Stacking of close-packed layers, with V₂, V₃, V₅ and V₆

An infinite stack of close-packed layers has each layer in position A, B or C, unlike the one below. Let δₖ be 1 if layers i − k and i have the same position, and 0 otherwise. The energy is the sum over i of w = V₂δ₂ + V₃δ₃ + V₅δ₅ + V₆δ₆. Bound the least energy per layer, E₀, over all sequences, for (V₂, V₃, V₅, V₆) = (9, 1, 5, 4), (1, 2, 1, 1) and (−4, 2, −1, 1).

Call a layer h if its two neighbours have the same position, and c otherwise. Then δ₂ = 1 after h, δ₃ = 1 after cc, δ₅ = 1 after ccch, cchh, chhc, hccc or hhcc and δ₆ = 1 after ccccc, cchcc, chcch, chchh, chhhc, hcchc, hchch, hchhh, hhchc, hhhch or hhhhh. A sequence is a walk v → v′ on 16 states, the last four symbols, and w(x) is the cost of appending x. For any function u, u(v′) − u(v) telescopes, so E₀ ≥ min [w + u(v′) − u(v)] over all steps. Any cycle's mean cost is an upper bound, and the best u reaches the minimum mean cycle.

For (9, 1, 5, 4), no step is cheaper than appending c to ccch, so E₀ ≥ 0. Let fₖ(v) = min [w + fₖ₋₁(v′)], with f₀ = 0, be the least cost of k steps from v.

v | w(c) | w(h) | f₁ | f₂ | f₃ | f₄ | f₅ | f₆
cccc | 5 | 14 | 5 | 10 | 15 | 20 | 24 | 29
ccch | 0 | 14 | 0 | 5 | 9 | 10 | 16 | 17
cchc | 5 | 9 | 5 | 9 | 10 | 16 | 17 | 22
cchh | 5 | 9 | 5 | 11 | 17 | 18 | 23 | 26
chcc | 6 | 13 | 6 | 7 | 12 | 17 | 22 | 27
chch | 0 | 13 | 0 | 1 | 7 | 8 | 13 | 18
chhc | 6 | 9 | 6 | 12 | 13 | 18 | 21 | 26
chhh | 4 | 9 | 4 | 9 | 15 | 17 | 22 | 27
hccc | 1 | 14 | 1 | 6 | 11 | 16 | 21 | 25
hcch | 4 | 14 | 4 | 9 | 13 | 14 | 20 | 21
hchc | 1 | 13 | 1 | 7 | 8 | 13 | 18 | 23
hchh | 5 | 13 | 5 | 11 | 17 | 18 | 23 | 26
hhcc | 6 | 9 | 6 | 7 | 12 | 17 | 22 | 27
hhch | 4 | 9 | 4 | 5 | 11 | 12 | 17 | 22
hhhc | 6 | 13 | 6 | 12 | 13 | 18 | 23 | 28
hhhh | 0 | 13 | 0 | 6 | 12 | 13 | 18 | 23

Cutting the walk into free pieces of k steps gives E₀ ≥ min fₖ/k = 0, 1/2, 7/3, 2, 13/5, 17/6. Karp's algorithm finds the cycle (cccchch) = 7H, which gives E₀ ≤ 31/7, leaving gaps of 52%, 46%, 24%, 28%, 21%, 19%. Gaps are relative to the full range of the energy per layer, from the minimum to the maximum mean cycle, 60/7. Take u = min [fₖ − (31/7)k] over k = 0 to 6. Then no excess Δ = w + u(v′) − u(v) − 31/7 is negative:

v | u | Δ(c) | Δ(h)
cccc | 0 | 4/7 | 0
ccch | −67/7 | 0 | 130/7
cchc | −36/7 | 27/7 | 0
cchh | −4/7 | 0 | 31/7
chcc | −13/7 | 0 | 34/7
chch | −68/7 | 0 | 124/7
chhc | −8/7 | 6/7 | 0
chhh | −5/7 | 0 | 4/7
hccc | −24/7 | 0 | 24/7
hcch | −39/7 | 0 | 102/7
hchc | −37/7 | 0 | 29/7
hchh | −4/7 | 0 | 59/7
hhcc | −13/7 | 0 | 6/7
hhch | −40/7 | 0 | 68/7
hhhc | −2/7 | 0 | 22/7
hhhh | −33/7 | 0 | 60/7

Δ vanishes along chch → hchc → chcc → hccc → cccc → ccch → cchc → chch, which repeats (cccchch), the polytype 7H with layers ABCABCB, so E₀ = (2V₂ + 3V₃ + 2V₅)/7 = 31/7. No other cycle ties. A cheapest fault, …(cccchch) ccccchch (cccchch)…, pays 4/7 on cccc → cccc. Now vary V₅ alone. As E₀ is concave, certificates at the crossings and limits (not shown) prove the whole table.

a ground state | E₀ | range
(ccchh) = 5H | 4 + V₅ | V₅ ≤ −3
(cccchh) = 18R | (21 + 5V₅)/6 | −3 ≤ V₅ ≤ −21/23
(cccchch) = 7H | (21 + 2V₅)/7 | −21/23 ≤ V₅ ≤ 7
(c) = 3C | 5 | V₅ ≥ 7

For (1, 2, 1, 1), no step is cheaper than appending c to ccch, so E₀ ≥ 0.

v | w(c) | w(h) | f₁ | f₂ | f₃ | f₄
cccc | 3 | 2 | 2 | 2 | 3 | 3
ccch | 0 | 2 | 0 | 1 | 1 | 3
cchc | 3 | 1 | 1 | 1 | 3 | 3
cchh | 1 | 1 | 1 | 2 | 2 | 4
chcc | 3 | 2 | 2 | 3 | 4 | 4
chch | 0 | 2 | 0 | 2 | 2 | 4
chhc | 3 | 1 | 1 | 2 | 3 | 4
chhh | 1 | 1 | 1 | 1 | 3 | 4
hccc | 2 | 2 | 2 | 2 | 3 | 3
hcch | 1 | 2 | 1 | 2 | 2 | 4
hchc | 2 | 2 | 2 | 2 | 4 | 4
hchh | 1 | 2 | 1 | 2 | 3 | 4
hhcc | 3 | 1 | 1 | 2 | 3 | 3
hhch | 1 | 1 | 1 | 2 | 3 | 4
hhhc | 3 | 2 | 2 | 3 | 4 | 5
hhhh | 0 | 2 | 0 | 2 | 3 | 4

So E₀ ≥ min fₖ/k = 0, 1/2, 1/3, 3/4. Karp's algorithm finds the cycle (ch) = 4H, which gives E₀ ≤ 1, leaving gaps of 50%, 25%, 33%, 13%. Gaps are relative to the full range, 2. Take u = min [fₖ − k] over k = 0 to 4. Then no excess Δ = w + u(v′) − u(v) − 1 is negative:

v | u | Δ(c) | Δ(h)
cccc | −1 | 2 | 0
ccch | −2 | 0 | 2
cchc | −1 | 3 | 0
cchh | −1 | 1 | 0
chcc | 0 | 1 | 0
chch | −1 | 0 | 2
chhc | 0 | 1 | 0
chhh | −1 | 1 | 0
hccc | −1 | 1 | 0
hcch | −1 | 0 | 1
hchc | 0 | 1 | 0
hchh | 0 | 0 | 0
hhcc | −1 | 2 | 0
hhch | 0 | 0 | 0
hhhc | 0 | 1 | 1
hhhh | −1 | 0 | 1

Δ vanishes along chch → hchc → chch, which repeats (ch), the polytype 4H with layers ABCB, so E₀ = (V₂ + V₆)/2 = 1. The only other such cycle, (chh) = 9R, shares no state with it, so there is no residual entropy. Now vary V₆ alone.

a ground state | E₀ | range
(chchhh) = 6H | (2 + 3V₆)/3 | V₆ ≤ −1/3
(ch) = 4H | (1 + V₆)/2 | −1/3 ≤ V₆ ≤ 1
(chh) = 9R | 1 | V₆ ≥ 1

For (−4, 2, −1, 1), no step is cheaper than appending h to cccc, so E₀ ≥ −4 − 1 = −5.

v | w(c) | w(h) | f₁ | f₂ | f₃ | f₄
cccc | 3 | −5 | −5 | −10 | −14 | −18
ccch | 0 | −5 | −5 | −9 | −13 | −16
cchc | 3 | −4 | −4 | −7 | −10 | −14
cchh | −1 | −4 | −4 | −8 | −11 | −14
chcc | 1 | −3 | −3 | −8 | −12 | −16
chch | 0 | −3 | −3 | −6 | −10 | −13
chhc | 1 | −4 | −4 | −8 | −11 | −15
chhh | 1 | −4 | −4 | −7 | −10 | −13
hccc | 2 | −5 | −5 | −10 | −14 | −18
hcch | 1 | −5 | −5 | −9 | −13 | −16
hchc | 2 | −3 | −3 | −6 | −9 | −13
hchh | −1 | −3 | −3 | −7 | −10 | −13
hhcc | 1 | −4 | −4 | −9 | −13 | −17
hhch | 1 | −4 | −4 | −7 | −11 | −14
hhhc | 1 | −3 | −3 | −7 | −10 | −14
hhhh | 0 | −3 | −3 | −6 | −9 | −12

So E₀ ≥ min fₖ/k = −5, −5, −14/3, −9/2. Karp's algorithm finds the cycle (h) = 2H, which gives E₀ ≤ −3, leaving gaps of 33%, 33%, 28%, 25%. Gaps are relative to the full range, 6. Take u = min [fₖ + 3k] over k = 0 to 4. Then no excess Δ = w + u(v′) − u(v) + 3 is negative:

v | u | Δ(c) | Δ(h)
cccc | −6 | 6 | 0
ccch | −4 | 5 | 0
cchc | −2 | 4 | 0
cchh | −2 | 1 | 0
chcc | −4 | 2 | 0
chch | −1 | 3 | 0
chhc | −3 | 2 | 0
chhh | −1 | 3 | 0
hccc | −6 | 5 | 0
hcch | −4 | 6 | 0
hchc | −1 | 2 | 0
hchh | −1 | 0 | 0
hhcc | −5 | 3 | 0
hhch | −2 | 5 | 0
hhhc | −2 | 1 | 0
hhhh | 0 | 1 | 0

Δ vanishes along hhhh → hhhh, which repeats (h), the polytype 2H with layers AB, so E₀ = V₂ + V₆ = −3. The only other such cycle, (chh) = 9R, shares no state with it, so there is no residual entropy. Now vary V₃ alone.

a ground state | E₀ | range
(c) = 3C | 1 + V₃ | V₃ ≤ −19/3
(cccchh) = 18R | (3V₃ − 13)/6 | −19/3 ≤ V₃ ≤ −13/3
(ccchh) = 5H | (2V₃ − 13)/5 | −13/3 ≤ V₃ ≤ −9/4
(ccchhhh) = 7H | (2V₃ − 20)/7 | −9/4 ≤ V₃ ≤ −6/5
(cchhhh) = 18R | (V₃ − 18)/6 | −6/5 ≤ V₃ ≤ 0
(h) = 2H | −3 | V₃ ≥ 0